Two-dimensional H in a strip of width 11, odd in x: a lower bound from the local energy, built term by term

An electron moves in the xz plane at distance r from a nucleus of charge 1 fixed at the origin. A hard wall confines it to −1 ≤ z ≤ 10. E is the lowest level that is odd in x. In atomic units
  H = −∇²/2 + V, with V = −1/r.
A large variational calculation gives E ≈ −0.114188 (computed). The task is to prove a lower bound without a basis set.

The configurations are |z| ≤ r with −1 ≤ z ≤ 10. The lowest state is unique and has no nodes beyond those that its symmetry forces, so it is χ times a function of r and z, where χ = x. As ∇²χ = 0, ∇²(χf) = χΔf, where Δf = ∇²f + 2∇χ·∇f/χ. Then
  |∇r|² = 1, |∇z|² = 1, ∇r·∇z = z/r, Δr = 3/r, Δz = 0.

The local energy of φ = χ exp(−S) is
  W = Hφ/φ = V + ΔS/2 − |∇S|²/2.
For any state ψ of this form, integration by parts gives ⟨ψ|H − W|ψ⟩ = ∫|∇ψ − ψ∇φ/φ|²/2 ≥ 0, so E ≥ inf W (Barta's inequality). Here S must be finite inside the region. It may have cusps, but no kink across a line, which would add a delta function to W. W is concave in the coefficients of S, so optimizing them is a convex problem with one constraint for each configuration, and only a few constraints are active. Adding a multiple of f to S changes W at the rate Δf/2 − ∇S·∇f. It can raise the best bound by at most its coefficient times the sum of these rates, weighted by the active constraints' Lagrange multipliers. Limits are for ε → 0⁺. Where W diverges, the constraint is that its leading coefficient is not negative, and the rates are those of that coefficient. The rates use the printed coefficients. Multipliers and optimized values are only computed. The multipliers add up to 1, apart from those where W diverges, and negligible ones are left out. “Proved” means that W ≥ the bound, with its denominators cleared, was verified rigorously for all configurations by Bernstein subdivision. Proved bounds are rounded down, and the gaps and their percentages come from the bounds and E as printed.

Start with S = αr + βz + γ ln(1 + z) + δ ln(10 − z), for which
  W = (3α − 2)/(2r) − α²/2 − γ/(2(1 + z)²) − δ/(2(10 − z)²) − (β + γ/(1 + z) − δ/(10 − z))²/2 − αz(β + γ/(1 + z) − δ/(10 − z))/r.
With δ = −0.04, γ = −0.09, β = −0.006 and α = 0.67, E ≥ −0.223 is proved, which leaves a gap of 0.11 to the computed E.
At the optimum, the active constraints are:
  (1) r = 1/ε + 5.2, z = 5.2 (far away, at 90° to +z): W → −α²/2 − β²/2 − 5βγ/31 + 5βδ/24 − 25γ²/1922 + 25γδ/744 − 25δ²/1152 − 25γ/1922 − 25δ/1152, multiplier 0.79
  (2) r = 8.6, z = 8.6 (along +z): multiplier 0.12
  (3) r = 0.2, z = −0.2 (along −z): multiplier 0.09
Constraint (1) lies on r = 1/ε + z, where
  W → −α²/2 − γ/(2(1 + z)²) − δ/(2(10 − z)²) − (β + γ/(1 + z) − δ/(10 − z))²/2.

Each new term comes from a scan of simple ones, with constants sized from the variational wave function. Every candidate in turn is added, with all the coefficients roughly optimized, and one is picked by how much of the gap it closes, with a penalty for a long Δf. The other candidates shown are sampled afterwards, favouring those that gain, but leaving out any that beat it or nearly tie. Pairs of the candidates shown are tried too, though some may be skipped. A pair is kept only if it looks clearly better than those tried that include the term picked and have no tiny coefficient. The search also tries dropping a term that it added earlier, or changing any constant in it. These tries are reported only when they are adopted.

Round 1. About 45 candidates are tried for a term ηf, including these:
  f = ln(2 + r), Δf = 3/(r(2 + r)) − 1/(2 + r)².
  f = r²/(2 + r), Δf = 8/(2 + r) − 7r/(2 + r)² + 2r²/(2 + r)³.
  f = ln(100 + r²), Δf = 8/(100 + r²) − 4r²/(100 + r²)².
  f = r² − z², Δf = 6. It makes ε²W → −2η² at r = 1/ε, z = 0, so η = 0.
  f = 1/(2 + r + z), Δf = −3/(r(2 + r + z)²) + 4/(2 + r + z)³ + 4z/(r(2 + r + z)³).
  f = z³/(2 + r)³, Δf = 6z/(2 + r)³ − 27z³/(r(2 + r)⁴) + 12z³/(2 + r)⁵.
With all the coefficients optimized again:
  f | rates at (1), (2), (3) | weighted sum | best η | bound
  ln(2 + r) | 0, −0.052, 2.9 | 0.25 | 0.89 | −0.163
  r²/(2 + r) | −0.67, −0.49, 1.5 | −0.45 | −0.45 | −0.160
  ln(100 + r²) | 0, −0.049, 0.037 | −0.0026 | −0.98 | −0.220
  1/(2 + r + z) | 0, 0.0038, −1.9 | −0.17 | −1.9 | −0.128
  z³/(2 + r)³ | 0, −0.053, −0.026 | −0.0087 | −1.4 | −0.218
Keep 1/(2 + r + z), so that S = αr + βz + γ ln(1 + z) + δ ln(10 − z) + η/(2 + r + z).
With η = −2, δ = −0.07, γ = −0.85, β = 0.007 and α = 0.517, E ≥ −0.1281 is proved, which leaves a gap of 0.014.
At the optimum, the active constraints are:
  (1) r = 1.78, z = 0.89 (at 60° to +z): multiplier 0.52
  (2) r = 1/ε + 5, z = 5 (far away, at 90° to +z): W → −α²/2 − β²/2 − βγ/6 + βδ/5 − γ²/72 + γδ/30 − δ²/50 − γ/72 − δ/50, multiplier 0.28
  (3) r = 8, z = 8 (along +z): multiplier 0.19
  (4) r = 0.74, z = −0.74 (along −z): multiplier 0.01
Constraint (3) lies on r = z, where
  W = (3α − 2)/(2z) − γ/(2(1 + z)²) − δ/(2(10 − z)²) − 3η/(2z(2 + 2z)²) + 4η/(2 + 2z)³ − (α + β + γ/(1 + z) − δ/(10 − z) − 2η/(2 + 2z)²)²/2.

Round 2. About 45 candidates are tried for a term ζf, including these:
  f = z²/(10 + r)², Δf = 2/(10 + r)² − 14z²/(r(10 + r)³) + 6z²/(10 + r)⁴.
  f = z³/(10 + r), Δf = 6z/(10 + r) − 9z³/(r(10 + r)²) + 2z³/(10 + r)³.
  f = z⁴/(5 + r)², Δf = 12z²/(5 + r)² − 22z⁴/(r(5 + r)³) + 6z⁴/(5 + r)⁴.
  f = z⁴/(10 + r)², Δf = 12z²/(10 + r)² − 22z⁴/(r(10 + r)³) + 6z⁴/(10 + r)⁴.
  f = ln(10 + r²), Δf = 8/(10 + r²) − 4r²/(10 + r²)².
With all the coefficients optimized again:
  f | rates at (1), (2), (3), (4) | weighted sum | best ζ | bound
  z²/(10 + r)² | 0.00635, 0, −0.0178, −0.0405 | −0.00049 | no gain (meaning under about 1% of what is left to gain)
  z³/(10 + r) | 0.22, 0, −3.8, 0.38 | −0.60 | −0.012 | −0.1254
  z⁴/(5 + r)² | 0.096, 0, −3.9, −0.097 | −0.69 | −0.0089 | −0.1262
  z⁴/(10 + r)² | 0.033, 0, −2.0, −0.026 | −0.36 | −0.030 | −0.1258
  ln(10 + r²) | 0.15, 0, −0.072, −0.16 | 0.063 | 0.13 | −0.1232
Keep ln(10 + r²), so that S = αr + βz + γ ln(1 + z) + δ ln(10 − z) + η/(2 + r + z) + ζ ln(10 + r²).
With ζ = 0.13, η = −1.8, δ = 0, γ = −0.84, β = 0.014 and α = 0.483, E ≥ −0.1237 is proved, which leaves a gap of 0.0095.

So far, S = 0.483r + 0.014z − 0.84 ln(1 + z) − 1.8/(2 + r + z) + 0.13 ln(10 + r²)
gives E ≥ −0.1237. The gap is 8.7% of the first one.

The search went further. Those steps are left out, as each gained little or was not proved, but they did lead to a better bound. The best one proved is E ≥ −0.1225, which leaves a gap of 0.0083, and comes from
  S = 0.48r − 0.08z − 0.83 ln(1 + z) − 0.8 ln(10 − z) − 1.8/(2 + r + z) + 0.14 ln(10 + r²) − 0.0008z³.